The saturation field of the spin-(½, 1, 1, ½) Heisenberg dimer–plaquette chain

Each cell n ∈ ℤ has spins aₙ, bₙ, cₙ and dₙ of lengths ½, 1, 1 and ½ (ħ = 1), and

H = H₀ − h Sᶻ_total, with H₀ = Σₙ [−aₙ·bₙ − aₙ·cₙ − bₙ·dₙ − cₙ·dₙ + bₙ·cₙ + 0.5 dₙ·aₙ₊₁].

Bracket h_sat, the least h at which the polarized state is a ground state.

Bounds are rounded outwards (lower ones down, upper ones up), sometimes with a tiny safety margin.

The polarized state has ⟨H₀⟩ = −4 × 1/2 + 1 + 0.5 × 1/4 = −0.875 per cell. A magnon (one spin lowered by a step) of momentum k costs an eigenvalue of h + T, where the Hermitian matrix T has

T_aa = 1.75, T_bb = 0, T_cc = 0, T_dd = 1.75, T_ab = −0.5√2, T_ac = −0.5√2, T_ad = 0.25 e^(−ik), T_bc = 1, T_bd = −0.5√2, T_cd = −0.5√2.

With u = cos k, det(h + T) = (h − 1)(h³ + 4.5h² + 4.5h + 0.5u − 0.5). The largest root in h is the same at every k (a flat band). Below it a magnon lowers the energy, so h_sat ≥ h₁ = 1.

For each spin let ν = s − Sᶻ and β = S⁺/√(2s). Then, summing the quadratic form over sites, H = const + β†(h + T)β + V, with

V = Σₙ [−ν(aₙ)ν(bₙ) − ν(aₙ)ν(cₙ) − ν(bₙ)ν(dₙ) − ν(cₙ)ν(dₙ) + ν(bₙ)ν(cₙ) + 0.5 ν(dₙ)ν(aₙ₊₁) + h ν(bₙ)(ν(bₙ) − 1)/2 + h ν(cₙ)(ν(cₙ) − 1)/2].

Magnons attract through ν(aₙ)ν(bₙ), ν(aₙ)ν(cₙ), ν(bₙ)ν(dₙ) and ν(cₙ)ν(dₙ), so h₁ might not suffice.

From above, H is the sum of the translates of

K = −a₁·b₁ − a₁·c₁ − b₁·d₁ − c₁·d₁ + b₁·c₁ + (1/2) d₁·a₂ − h[(1/2) (aᶻ₁ + aᶻ₂) + bᶻ₁ + cᶻ₁ + dᶻ₁],

whose polarized state lies below all its states with 1, 2, 3 and 4 magnons beyond h ≈ 1.00000, 0.870, 0.559 and 0.470 respectively (no larger number needs more than the highest of these), so h_sat ≤ 1.00001.

So 1 ≤ h_sat ≤ 1.00001, which is within 0.00001 of h₁.

With coupling g on dₙ·aₙ₊₁, and 2, 3 and 4 magnons kept within spans of only 32, 16 and 10 sites, which can understate or hide their binding:

g | h₁ | reached at | from 2 to 4 magnons | best upper bound on a₁…c₂
0.25 | 1 | every k | not needed | 1.0001
0.75 | 1 | every k | not needed | 1.0001
1 | 1 | every k | not needed | 1.0001
1.5 | 1 | every k | not needed | 1.0001
2 | 1 | every k | 1.1026 (N = 3) | 1.1635